Effective mass along ∇x from the ground state's density, in a hexagonal lattice with space group P6₃

In the infinite continuum, H = −∇² + (∇²√ρ)/√ρ has ground state √ρ, where

ρ = 1 + 0.25 C₁ − 0.2 C₂ − 0.25 C₃
C₁ = [sin x − sin y − sin(x − y)] sin z
C₂ = [sin x − sin y − sin(x − y)] cos z
C₃ = [sin(2x − y) − sin(x − 2y) − sin(x + y)] sin z

The coordinates are the phases of the reciprocal basis vectors, in which ∇² = ∂x² + ∂x∂y + ∂y² + 1.5∂z². For small k along ∇x the lowest band is φ|k|². Bound φ = m/m*, which is also a mean-field condensate's superfluid fraction at this density.

Bounds and percentage ranges are rounded outwards (lower limits down, upper ones up). Percentages come from the printed numbers.

For periodic u, the state √ρ exp(iκ(x + u)) has energy κ²J, where J = ⟨ρ|∇(x + u)|²⟩ is a mean over the cell. The best u is exact to order κ², so φ = min J. Subdividing the cell proves 0.16 ≤ ρ ≤ 1.84, so φ ≥ 0.16. By Cauchy–Schwarz, any conserved current also gives a lower bound. A uniform one gives φ ≥ 1/⟨1/ρ⟩ ≥ 0.83. At fixed x, ρ averages to 1, so no u(x) improves on φ ≤ 1.

Any u has a residual r = ∇·ρ∇(x + u), and correcting it would lower J by exactly ⟨r (−∇·ρ∇)⁻¹ r⟩. Replacing ρ there by its extremes puts the minimum between J − R/0.16 and J − R/1.84, where R = ⟨r (−∇²)⁻¹ r⟩. These 36 waves are needed, with −∇²f = tf:

wave | t | mean square
f₁ = cos x cos z | 2.5 | 1/4
f₂ = cos x sin z | 2.5 | 1/4
f₃ = cos(x − y) cos z | 2.5 | 1/4
f₄ = cos(x − y) sin z | 2.5 | 1/4
f₅ = cos y cos z | 2.5 | 1/4
f₆ = cos y sin z | 2.5 | 1/4
f₇ = cos(2x − y) sin z | 4.5 | 1/4
f₈ = cos(x + y) sin z | 4.5 | 1/4
f₉ = sin x | 1 | 1/2
f₁₀ = sin(x − y) | 1 | 1/2
f₁₁ = sin(x + y) | 3 | 1/2
f₁₂ = sin(x − 2y) | 3 | 1/2
f₁₃ = sin 2x | 4 | 1/2
f₁₄ = sin(2x − 2y) | 4 | 1/2
f₁₅ = sin(3x − y) | 7 | 1/2
f₁₆ = sin(3x − 2y) | 7 | 1/2
f₁₇ = sin x sin 2z | 7 | 1/4
f₁₈ = sin x cos 2z | 7 | 1/4
f₁₉ = sin(x − y) sin 2z | 7 | 1/4
f₂₀ = sin(x − y) cos 2z | 7 | 1/4
f₂₁ = sin 3x | 9 | 1/2
f₂₂ = sin(3x − 3y) | 9 | 1/2
f₂₃ = sin(x + y) cos 2z | 9 | 1/4
f₂₄ = sin(x − 2y) cos 2z | 9 | 1/4
f₂₅ = sin 2x sin 2z | 10 | 1/4
f₂₆ = sin 2x cos 2z | 10 | 1/4
f₂₇ = sin(2x − 2y) sin 2z | 10 | 1/4
f₂₈ = sin(2x − 2y) cos 2z | 10 | 1/4
f₂₉ = sin(4x − 2y) | 12 | 1/2
f₃₀ = sin(3x − y) sin 2z | 13 | 1/4
f₃₁ = sin(3x − y) cos 2z | 13 | 1/4
f₃₂ = sin(3x − 2y) sin 2z | 13 | 1/4
f₃₃ = sin(3x − 2y) cos 2z | 13 | 1/4
f₃₄ = sin 3x cos 2z | 15 | 1/4
f₃₅ = sin(3x − 3y) cos 2z | 15 | 1/4
f₃₆ = sin(4x − 2y) cos 2z | 18 | 1/4

∇x·∇C₁ = f₂ − 0.5 f₄ − 0.5 f₆, ∇x·∇C₂ = f₁ − 0.5 f₃ − 0.5 f₅ and ∇x·∇C₃ = 1.5 f₇ − 1.5 f₈. So u = 0 has r = −0.2 f₁ + 0.25 f₂ + 0.1 f₃ − 0.125 f₄ + 0.1 f₅ − 0.125 f₆ − 0.375 f₇ + 0.375 f₈ and R = 0.2²×(1/4)/2.5 + 0.25²×(1/4)/2.5 + 0.1²×(1/4)/2.5 + 0.125²×(1/4)/2.5 + 0.1²×(1/4)/2.5 + 0.125²×(1/4)/2.5 + 0.375²×(1/4)/4.5 + 0.375²×(1/4)/4.5 ≈ 0.03100, giving 0.806 ≤ φ ≤ 0.984, which gains nothing from below. Next vary u in f₇.

−∇·(C₁∇f₇) = (3/8) f₉ − (3/8) f₁₀ − (3/4) f₁₃ + (3/4) f₁₄ + (9/8) f₁₅ − (9/8) f₁₆ − (9/8) f₁₈ + (9/8) f₂₀ + (3/2) f₂₆ − (3/2) f₂₈ − (15/8) f₃₁ + (15/8) f₃₃
−∇·(C₂∇f₇) = (9/8) f₁₇ − (9/8) f₁₉ − (3/2) f₂₅ + (3/2) f₂₇ + (15/8) f₃₀ − (15/8) f₃₂
−∇·(C₃∇f₇) = (3/8) f₁₁ + (3/8) f₁₂ − (9/8) f₂₁ − (9/8) f₂₂ − (9/8) f₂₃ − (9/8) f₂₄ + (3/2) f₂₉ + (15/8) f₃₄ + (15/8) f₃₅ − (9/4) f₃₆

With coefficient c₇, J = 1 + 0.1875 c₇ + 1.125 c₇². Near its minimum, u = −0.083 f₇ has J ≈ 0.992 and
r = −0.2 f₁ + 0.25 f₂ + 0.1 f₃ − 0.125 f₄ + 0.1 f₅ − 0.125 f₆ − 0.0015 f₇ + 0.375 f₈ + 0.00778125 f₉ − 0.00778125 f₁₀ − 0.00778125 f₁₁ − 0.00778125 f₁₂ − 0.0155625 f₁₃ + 0.0155625 f₁₄ + 0.02334375 f₁₅ − 0.02334375 f₁₆ − 0.018675 f₁₇ − 0.02334375 f₁₈ + 0.018675 f₁₉ + 0.02334375 f₂₀ + 0.02334375 f₂₁ + 0.02334375 f₂₂ + 0.02334375 f₂₃ + 0.02334375 f₂₄ + 0.0249 f₂₅ + 0.031125 f₂₆ − 0.0249 f₂₇ − 0.031125 f₂₈ − 0.031125 f₂₉ − 0.031125 f₃₀ − 0.03890625 f₃₁ + 0.031125 f₃₂ + 0.03890625 f₃₃ − 0.03890625 f₃₄ − 0.03890625 f₃₅ + 0.0466875 f₃₆.
Then R ≈ 0.0239 (its largest parts being 33% from f₈, 26% from f₂ and 17% from f₁), so 0.84 ≤ φ ≤ 0.98. The best u has the symmetry of ∇x·∇ρ, and all such waves up to a cutoff give:

symmetrized waves in u | J ≤ | φ ≥ | φ ≤ | width/(1 − φ) | time
23 with t ≤ 4.5 | 0.969 | 0.956 | 0.968 | 36% | 1 ms
53 with t ≤ 8.5 | 0.9682 | 0.9586 | 0.9674 | 26% | 2 ms
121 with t ≤ 14.5 | 0.9668 | 0.9644 | 0.9666 | 6.5% | 7 ms
271 with t ≤ 26.5 | 0.96635 | 0.96603 | 0.96632 | 0.86% | 14 ms

So 1.03485 ≤ m*/m ≤ 1.03517. The table's percentages take 1 − φ as 0.03368. Second order in ρ − 1 gives 1 − 0.03100, which is provably too high, by 7.9% to 8.8% of 1 − φ. Along ∇z, φ lies in [0.9320, 0.9321], so that direction is heavier.

Changing the modulation gives:

ρ | second order | certified φ
1 + 0.125 C₁ − 0.1 C₂ − 0.125 C₃ | 0.9923 | [0.9921, 0.9922]
1 − 0.2 C₂ − 0.25 C₃ | 0.9784 | [0.9773, 0.9774]
1 + 0.25 C₁ − 0.25 C₃ | 0.9750 | [0.9731, 0.9733]
1 + 0.25 C₁ − 0.2 C₂ | 0.9846 | [0.9837, 0.9838]